Density-matrix bounds for H₃NSH⁺ as the orbital space grows

The model geometry is Cs, with these bond lengths in Å: N–S 1.81; N–H1, N–H2 1.03; N–H3 1.03; S–H4 1.35. Angles: H3–N–S 107°, H1–N–S 112°, H4–S–N 93°. Dihedrals: H1–N–S–H4 62°, H3–N–S–H4 180°. H(M) is the Coulomb Hamiltonian of 10 electrons in the 5 highest filled orbitals of restricted Hartree–Fock/cc-pVDZ and the first M − 5 of their MP2 natural virtual orbitals, with 8 inner orbitals (7 a′, 1 a″) kept full. This finite model is defined by its integrals in double precision, and its lower bounds say nothing about the continuum.

Orbitals (Cs labels; main atomic weights; outer means beyond the valence shells):
1 (a′): σ(N–H3); N 2p 64%, H3 1s 19%
2 (a″): σ(N–H1, N–H2); N 2p 65%, H1/H2 1s 31%
3 (a′): σ(N–S); N 2p 47%, S 3p 29%
4 (a′): mixed; S 3p 60%, S 3s 16%
5 (a″): S 3p
6 (a′): σ*(N–S); S 3p 60%, N 2p 25%
7 (a′): σ*(S–H4); H4 1s 33%, S 3p 27%, non-valence 31%
8 (a″): σ*(N–H1, N–H2); H1/H2 1s 62%, N 2p 31%
9 (a′): σ*(N–H3); H3 1s 40%, N 2p 30%
10 (a″), 11 (a″): outer S d

E(M) is its lowest singlet eigenvalue, in millihartree (mEh) from the Hartree–Fock determinant Φ, at −454.0405 hartree. How tight are the lower bounds at M = 6, 7, 9, 10 and 11, and does a bound for one space hold in the next?

Energy bounds are rounded outwards (lower ones down, upper ones up), and the tabulated MP2, CCSD and CCSD(T) energies towards E. The gaps and percentages that follow come from the printed numbers, and are rounded up where marked ≤.

⟨H⟩ is linear in the one- and two-electron density matrices (the moments), so its minimum under conditions that every state obeys is a lower bound, here certified in interval arithmetic. The minimizing moments are called the optimum. With annihilators a, occupations n = a†a and their total N, ⟨B†B⟩ ≥ 0 for any linear combination B of monomials aa (D), a†a† (Q) or a†a (G). For aaa (T1) or a†aa (T2), the three-electron terms cancel in ⟨B†B + BB†⟩ ≥ 0. The moments are spin-invariant, and obey the sum rules ⟨X(N − 10)⟩ = ⟨XS_z⟩ = 0 for X = 1 or a†a.

The MP2 occupations of orbitals 6 to 11 are 0.026, 0.018, 0.015, 0.015, 0.011, 0.011. Full CI gives the trial states Ψ, which are numerically exact.
M | determinants | totally symmetric singlet functions | distinct moments | E ≤
6 | C(6,5)² = 36 | 13 | 204 | −14.9775
7 | C(7,5)² = 441 | 106 | 365 | −28.7417
9 | C(9,5)² = 15,876 | 2,688 | 918 | −73.610
10 | C(10,5)² = 63,504 | 9,772 | 1,358 | −88.38
11 | C(11,5)² = 213,444 | 30,592 | 1,957 | −103.76

Lower bounds, each with its gap over the correlation energy −E(M) and its seconds (– was not run):
M | DQ | DQG | DQG+T1 | DQG+T1+T2
6 | −14.9776 (≤ 0.00067%, 0.02) | −14.9776 (≤ 0.00067%, 0.04) | −14.9776 (≤ 0.00067%, 0.08) | −14.9776 (≤ 0.00067%, 0.3)
7 | −46.63 (62%, 0.05) | −29.604 (3.0%, 0.1) | −29.103 (1.3%, 0.2) | −28.7478 (0.021%, 1.6)
9 | −618 (740%, 0.3) | −81.17 (10%, 0.6) | −76.23 (3.6%, 1.4) | −73.823 (0.29%, 12)
10 | −1382 (1464%, 1.2) | −102.12 (16%, 1.3) | −93.14 (5.4%, 3.2) | –
11 | −1560 (1403%, 2.5) | −123.55 (19%, 3.0) | −111.73 (7.7%, 7.5) | –
At M = 6 there are only two holes, for which Q is exact.

At M = 7 (moments are uncertified), the DQG optimum violates T1, for example on orbitals 3 [σ(N–S)], 4 [mixed], 5 [S 3p], 6 [σ*(N–S)] and 7 [σ*(S–H4)]. Take B₁ = a₅↑a₄↑a₃↓, B₂ = a₅↑a₄↓a₃↑, B₃ = a₆↓a₆↑a₅↑ and B₄ = a₇↓a₇↑a₅↑ (braces are anticommutators).
rounded mean of | Ψ | DQG
{B₁†, B₁} = n₃↓n₄↑n₅↑ + (1−n₃↓)(1−n₄↑)(1−n₅↑) = 1 − n₃↓ − n₄↑ − n₅↑ + n₃↓n₄↑ + n₃↓n₅↑ + n₄↑n₅↑ | 0.97914 | 0.98130
{B₂†, B₂} = n₃↑n₄↓n₅↑ + (1−n₃↑)(1−n₄↓)(1−n₅↑) | 0.97914 | 0.98100
{B₃†, B₃} = n₅↑n₆↑n₆↓ + (1−n₅↑)(1−n₆↑)(1−n₆↓) | 0.01474 | 0.01101
{B₄†, B₄} = n₅↑n₇↑n₇↓ + (1−n₅↑)(1−n₇↑)(1−n₇↓) | 0.00698 | 0.00604
{B₁†, B₂} = [n₅↑ + (1−n₅↑)]a†₃↓a†₄↑a₄↓a₃↑ = a†₃↓a†₄↑a₄↓a₃↑ | −0.00233 | −0.00214
{B₁†, B₃} = [n₅↑ + (1−n₅↑)]a†₃↓a†₄↑a₆↓a₆↑ = a†₃↓a†₄↑a₆↓a₆↑ | 0.03945 | 0.04012
{B₁†, B₄} = [n₅↑ + (1−n₅↑)]a†₃↓a†₄↑a₇↓a₇↑ = a†₃↓a†₄↑a₇↓a₇↑ | −0.02397 | −0.02113
{B₂†, B₃} = [n₅↑ + (1−n₅↑)]a†₃↑a†₄↓a₆↓a₆↑ = a†₃↑a†₄↓a₆↓a₆↑ | −0.03945 | −0.04012
{B₂†, B₄} = [n₅↑ + (1−n₅↑)]a†₃↑a†₄↓a₇↓a₇↑ = a†₃↑a†₄↓a₇↓a₇↑ | 0.02397 | 0.02113
{B₃†, B₄} = [n₅↑ + (1−n₅↑)]a†₆↑a†₆↓a₇↓a₇↑ = a†₆↑a†₆↓a₇↓a₇↑ | 0.00365 | 0.00497
For B = B₁ − B₂ − 13B₃ + 16B₄, the last column gives ⟨B†B + BB†⟩ = 0.98130 + 0.98100 + 169×0.01101 + 256×0.00604 + 2×0.00214 − 26×0.04012 − 32×0.02113 − 26×0.04012 − 32×0.02113 − 416×0.00497 = −0.13257, against 1.13700 in Ψ. Alone, this 4×4 block gives E ≥ −29.600, closing 0.5% of the gap.

At M = 7, the DQG optimum violates T2, for example on orbitals 3 [σ(N–S)], 4 [mixed] and 5 [S 3p]. Take B₁ = a†₄↓a₅↓a₃↑ and B₂ = a†₅↑a₄↑a₃↑.
rounded mean of | Ψ | DQG
{B₁†, B₁} = n₃↑(1−n₄↓)n₅↓ + (1−n₃↑)n₄↓(1−n₅↓) = n₄↓ − n₃↑n₄↓ + n₃↑n₅↓ − n₄↓n₅↓ | 0.0074 | 0.0075
{B₂†, B₂} = n₃↑n₄↑(1−n₅↑) + (1−n₃↑)(1−n₄↑)n₅↑ | 0.0038 | 0.0013
{B₁†, B₂} = [n₃↑ + (1−n₃↑)]a†₅↑a†₅↓a₄↓a₄↑ = a†₅↑a†₅↓a₄↓a₄↑ | 0.0039 | 0.0041
In the last column the cross term's size exceeds the Cauchy–Schwarz limit √(0.0075×0.0013) = 0.0031. For B = B₁ − 2B₂, ⟨B†B + BB†⟩ = 0.0075 + 4×0.0013 − 4×0.0041 = −0.0037, against 0.0070 in Ψ. Alone, this 2×2 block gives E ≥ −29.588, closing 1.9% of the gap.

At M = 9, the DQG optimum violates T1, for example on orbitals 3 [σ(N–S)], 4 [mixed], 6 [σ*(N–S)] and 8 [σ*(N–H1, N–H2)]. Take B₁ = a₈↓a₆↑a₄↑ and B₂ = a₈↓a₆↑a₃↑.
rounded mean of | Ψ | DQG
{B₁†, B₁} = n₄↑n₆↑n₈↓ + (1−n₄↑)(1−n₆↑)(1−n₈↓) = 1 − n₄↑ − n₆↑ − n₈↓ + n₄↑n₆↑ + n₄↑n₈↓ + n₆↑n₈↓ | 0.0073 | 0.0058
{B₂†, B₂} = n₃↑n₆↑n₈↓ + (1−n₃↑)(1−n₆↑)(1−n₈↓) | 0.0020 | −0.0004
{B₁†, B₂} = [n₆↑n₈↓ − (1−n₆↑)(1−n₈↓)]a†₄↑a₃↑ = −(1 − n₆↑ − n₈↓)a†₄↑a₃↑ | −0.0029 | −0.0033
The last column's −0.0004 for B₂ is already impossible, and the cross term makes it worse. For B = B₁ + 2B₂, ⟨B†B + BB†⟩ = 0.0058 − 4×0.0004 − 4×0.0033 = −0.0090, against 0.0037 in Ψ. Alone, this 2×2 block gives E ≥ −81.12, closing 0.7% of the gap.

At M = 9, the DQG optimum violates T2, for example on orbitals 2 [σ(N–H1, N–H2)], 3 [σ(N–S)], 4 [mixed] and 6 [σ*(N–S)]. Take B₁ = a†₂↓a₆↑a₄↑ and B₂ = a†₂↓a₆↑a₃↑.
rounded mean of | Ψ | DQG
{B₁†, B₁} = (1−n₂↓)n₄↑n₆↑ + n₂↓(1−n₄↑)(1−n₆↑) = n₂↓ − n₂↓n₄↑ − n₂↓n₆↑ + n₄↑n₆↑ | 0.0072 | 0.0050
{B₂†, B₂} = (1−n₂↓)n₃↑n₆↑ + n₂↓(1−n₃↑)(1−n₆↑) | 0.0020 | 0.0002
{B₁†, B₂} = [(1−n₂↓)n₆↑ − n₂↓(1−n₆↑)]a†₄↑a₃↑ = −(n₂↓ − n₆↑)a†₄↑a₃↑ | −0.0029 | −0.0032
In the last column the cross term's size exceeds the Cauchy–Schwarz limit √(0.0050×0.0002) = 0.0010. For B = B₁ + 2B₂, ⟨B†B + BB†⟩ = 0.0050 + 4×0.0002 − 4×0.0032 = −0.0070, against 0.0036 in Ψ. Alone, this 2×2 block gives E ≥ −81.14, closing 0.4% of the gap.

The best bounds enclose the fall in E at each step. The last two columns name the first trial state that lies below the smaller space's lower bound.
step | at least | at most | undercuts DQG | undercuts DQ
6 → 7 | −14.9776 − (−28.7417) = 13.7641 | −14.9775 − (−28.7478) = 13.7703 | M = 7 | M = 7
7 → 9 | −28.7478 − (−73.610) = 44.8622 | −28.7417 − (−73.823) = 45.0813 | M = 9 | M = 9
9 → 10 | −73.823 − (−88.38) = 14.557 | −73.610 − (−93.14) = 19.53 | M = 10 | none here
10 → 11 | −93.14 − (−103.76) = 10.62 | −88.38 − (−111.73) = 23.35 | M = 11 | none here
So a bound does not carry over: the best one for M = 6, 7, 9 or 10 is provably false in the next space.

Floating-point approximations, and the side of E(M) on which the bounds put them:
M | MP2 | CCSD | CCSD(T)
6 | −10.0 above | −14.9776 undecided | −14.9776 undecided
7 | −19.2 above | −28.694 above | −28.7256 above
9 | −59.2 above | −73.33 above | −73.456 above
10 | −72.9 above | −87.95 above | −88.17 above
11 | −87.1 above | −103.14 above | −103.50 above
With all 39 virtual orbitals, MP2 gives −202.9.